Ground state of 5 logarithmic charges on the half-line x > −4 beside 2 fixed charges

5 classical unit charges move on the half-line x > −4, with the pair energy −ln|x − x′|. Each also has the energy U(x) = x − 3 ln|x + 4| − (3/2) ln|x|, from a uniform field, a charge 3 fixed at −4 and a charge 3/2 fixed at 0. Find the lowest energy E₀, and how many charges lie on each side of 0.

Bounds, including the cost of any other n, are rounded outwards (lower ones down, upper ones up). Gaps come from the printed bounds.

With the order fixed, and the number n of charges left of 0, every term is convex, so the energy lies above its tangent plane and a stationary point is that sector's minimum. Following Stieltjes, let y = Π(x − x_i). The force on x_i from the other mobile charges is y″/(2y′), and must equal U′ = 1 − 3/(x + 4) − (3/2)/x. So (x² + 4x)y″ + (−2x² + x + 12)y′ vanishes at all 5 zeros of y, and is a multiple of y. The leading power fixes the factor as −10x + λ, with λ still free.

Moving −10xy to the left leaves a tridiagonal eigenvalue problem for λ:
1 ↦ 10x
x ↦ 8x² + x + 12
x² ↦ 6x³ + 4x² + 32x
x³ ↦ 4x⁴ + 9x³ + 60x²
x⁴ ↦ 2x⁵ + 16x⁴ + 96x³
x⁵ ↦ 25x⁵ + 140x⁴
The leading minors of λ minus this matrix, by the three-term recursion, are
λ
λ² − λ − 120
λ³ − 5λ² − 372λ + 480
λ⁴ − 14λ³ − 687λ² + 4188λ + 38880
λ⁵ − 30λ⁴ − 847λ³ + 17100λ² + 114720λ − 806400
λ⁶ − 55λ⁵ − 377λ⁴ + 42195λ³ − 120420λ² − 4847040λ + 9273600

The last has 6 real roots. Each gives a y with a different n, as isolating its zeros in interval arithmetic shows, so every sector is covered. Σx and E use the unrounded zeros.
λ | Σx | zeros | n | E, at least
−24.478 | 24.739 | 0.892, 2.277, 4.209, 6.821, 10.541 | 0 | −30.6314
−10.693 | 17.846 | −2.626, 1.421, 3.357, 5.981, 9.714 | 1 | −35.0835
1.882 | 11.559 | −2.935, −1.834, 2.383, 5.084, 8.861 | 2 | −36.581497
14.559 | 5.221 | −3.117, −2.255, −1.205, 3.942, 7.855 | 3 | −35.3915
28.744 | −1.872 | −3.253, −2.54, −1.693, −0.794, 6.407 | 4 | −31.3774
44.987 | −9.993 | −3.362, −2.759, −2.046, −1.276, −0.55 | 5 | −24.1149
Each sector attains its E, so −36.581497 ≤ E₀ ≤ −36.581496, with n = 2. Any other n costs at least 1.1 more. For n = 2, y ≈ x⁵ − 11.56x⁴ + 5.797x³ + 178.1x² − 90.62x − 577.8.

Cluster bounds, for comparison. Averaging over all subsets of m charges, E is 20/(m(m − 1)) times the mean energy of a subset in the weaker field tU, with t = (m − 1)/4. The same equation gives a subset's minimum. The last column is the gap per pair, relative to the unit coupling.
m | t | best positions | minimum | factor | lower bound | gap
2 | 1/4 | −2.538, 6.149 | −4.31234 | 10 | −43.124 | 65%
3 | 1/2 | −2.599, 2.714, 8.034 | −11.75269 | 10/3 | −39.176 | 26%
4 | 3/4 | −2.953, −1.654, 3.481, 7.944 | −22.44089 | 5/3 | −37.402 | 8.2%